The Hartree–Fock weight in 1H-benzotriazole, from energy moments

1H-Benzotriazole, C₆H₅N₃, has the SMILES c1ccc2[nH]nnc2c1, whose order numbers its heavy atoms. It is held planar, with these (y, z) in Å: C1 (0.94, −1.63), C2 (−0.48, −1.72), C3 (−1.28, −0.59), C4 (−0.62, 0.65), N5 (−1.03, 1.95), N6 (0.05, 2.79), N7 (1.13, 2.09), C8 (0.78, 0.75), C9 (1.58, −0.40). Hydrogens lie on the outer bisectors, with C–H = 1.09 Å and N–H = 1.01 Å. Ĥ is the Coulomb Hamiltonian of 8 of its 10 valence π electrons (54 electrons in all are frozen) in 8 orbitals: π₂² π₃² π₄² π₅² of Hartree–Fock (RHF) in 6-31G, and the 4 virtual π combinations closest to the STO-3G space. Its rounded integrals define a finite-basis problem, not the continuum one. Energies are in mEh, with totals counted from E(RHF) = −393.238 Eh. The Fock levels are π₂ −500 (19% each on C1 and C2), π₃ −457 (32% on N7), π₄ −344, π₅ −332 (25% on C3), π₆ 149 (29% on N6), π₇ 227, π₈ 266 (23% on N7) and π₉ 443 (19% on C8). Percentages are uncertified weights of orbitals on atoms and, below, of vectors in excitations i → a of the RHF determinant (only the largest are listed).

ψ is the lowest of 1764 ¹A′ states (in Cs), with energy E₀. Bound w = |⟨Φ|ψ⟩|², for the RHF determinant Φ, from its Lanczos coefficients a_k (diagonal) and b_k, which encode its energy moments, and a sharp floor under the second level. Bounds are rounded outwards. Widths are taken from the printed bounds; other table entries, intermediate steps and diagnostics use unrounded values.

As exceptions, (V/D)², the share of the variance and the share of the slack come from the printed numbers.

The second ¹A′ level (30% π₅ → π₆), rounded down, is β = 145. A verified Cholesky factorization of Ĥ − β plus a rank-one term proves that only ψ lies below it (this step needs the whole matrix, and is not timed below). So w is Φ's whole weight below 145. These are the heaviest excitations in ψ, each with the norm V and mean energy D of its part of ĤΦ, and the first-order weight (V/D)² (all uncertified):
excitation | coupling V | energy D | (V/D)² | weight in ψ
π₄ π₅ → π₆ π₇ | 75 | 733 | 0.010 | 0.0093
π₄² → π₆² | 54 | 636 | 0.0072 | 0.0062
π₃ π₅ → π₆ π₈ | 60 | 937 | 0.0041 | 0.0060
π₅² → π₇² | 55 | 710 | 0.0060 | 0.0052
π₃ π₄ → π₆ π₈ | 46 | 881 | 0.0027 | 0.0051

Their V² make up 25% of the variance, b₁² = 263.51². With a₁ = 0, Cantelli's inequality gives w ≥ 145²/(145² + 263.51²) ≈ 0.232. Next, a₂ = 865.03, so the Ritz values are 432.515 ∓ √(432.515² + 263.51²) = −73.95 and 938.98. As E₀ is below the first, averaging (Ĥ − 938.98)² in Φ gives w ≤ (263.51² + 938.98²)/1012.93² ≈ 0.927 (Gauss). For the other side, the pivots of the Lanczos matrix minus β start from d₁ = −145, with d₂ = 865.03 − 145 + 263.51²/145 = 1198.9. Closing the chain with a* = β + b₂²/d₂ = 145 + 419.40²/1198.9 = 291.7 makes β an eigenvalue, with the levels −123.1, 145 and 1134.8 (Gauss–Radau) and the lowest eigenvector (1, −0.4671, 0.4723). No spectrum with these moments has less weight below β (Chebyshev–Markov–Stieltjes), so w ≥ 1/(1 + 0.4671² + 0.4723²) ≈ 0.693.

Repeating this for 9 steps (12 ms to find a_k and b_k), the lowest levels also enclose E₀ (Lehmann, Ritz). The last column uses the uncertified w = 0.8874:
k | a_k | b_k | d_k | a* | E₀ ≥ | E₀ ≤ | w ≥ | w ≤ | width/(1 − w)
1 | 0 | 264 | −145 | −334 | −478.9 | 0 | 0.232 | 1 | 6.8
2 | 865 | 419 | 1199 | 292 | −123.2 | −73.9 | 0.693 | 0.927 | 2.1
3 | 1368 | 644 | 1077 | 531 | −94.1 | −83.8 | 0.833 | 0.902 | 0.61
4 | 1661 | 770 | 1130 | 670 | −88.8 | −86.0 | 0.870 | 0.892 | 0.20
5 | 1991 | 858 | 1321 | 702 | −87.34 | −86.64 | 0.8820 | 0.8889 | 0.061
6 | 2127 | 886 | 1426 | 696 | −86.96 | −86.77 | 0.8859 | 0.8880 | 0.019
7 | 1927 | 933 | 1231 | 852 | −86.873 | −86.816 | 0.88687 | 0.88758 | 0.0063
8 | 2144 | 1010 | 1292 | 935 | −86.849 | −86.829 | 0.88718 | 0.88745 | 0.0024
9 | 2193 | 1031 | 1258 | 990 | −86.8408 | −86.8340 | 0.88729 | 0.88740 | 0.00098

At k = 3, 79% of the slack is in the lower bound, whose spectrum puts 0.094 at 145. The true second level has 0.00010, and the heaviest excited levels have 0.0079 at 415 (9.9% π₄ π₅ → π₆²), 0.016 at 444 (18% π₄ π₅ → π₆ π₇) and 0.0069 at 518 (12% π₄ π₅ → π₇ π₈), uncertified. Lowering β to 29 or −40 would leave w ≥ 0.703 or 0.325. Knowing E₀ = −86.84 would give Eckart's w ≥ 145/231.84 ≈ 0.625, and Gordon's w ≤ 1/(1 + (86.84/263.51)²) ≈ 0.903, and then [0.854, 0.891] at k = 2, [0.8800, 0.8882] at k = 3 and [0.8855, 0.8876] at k = 4.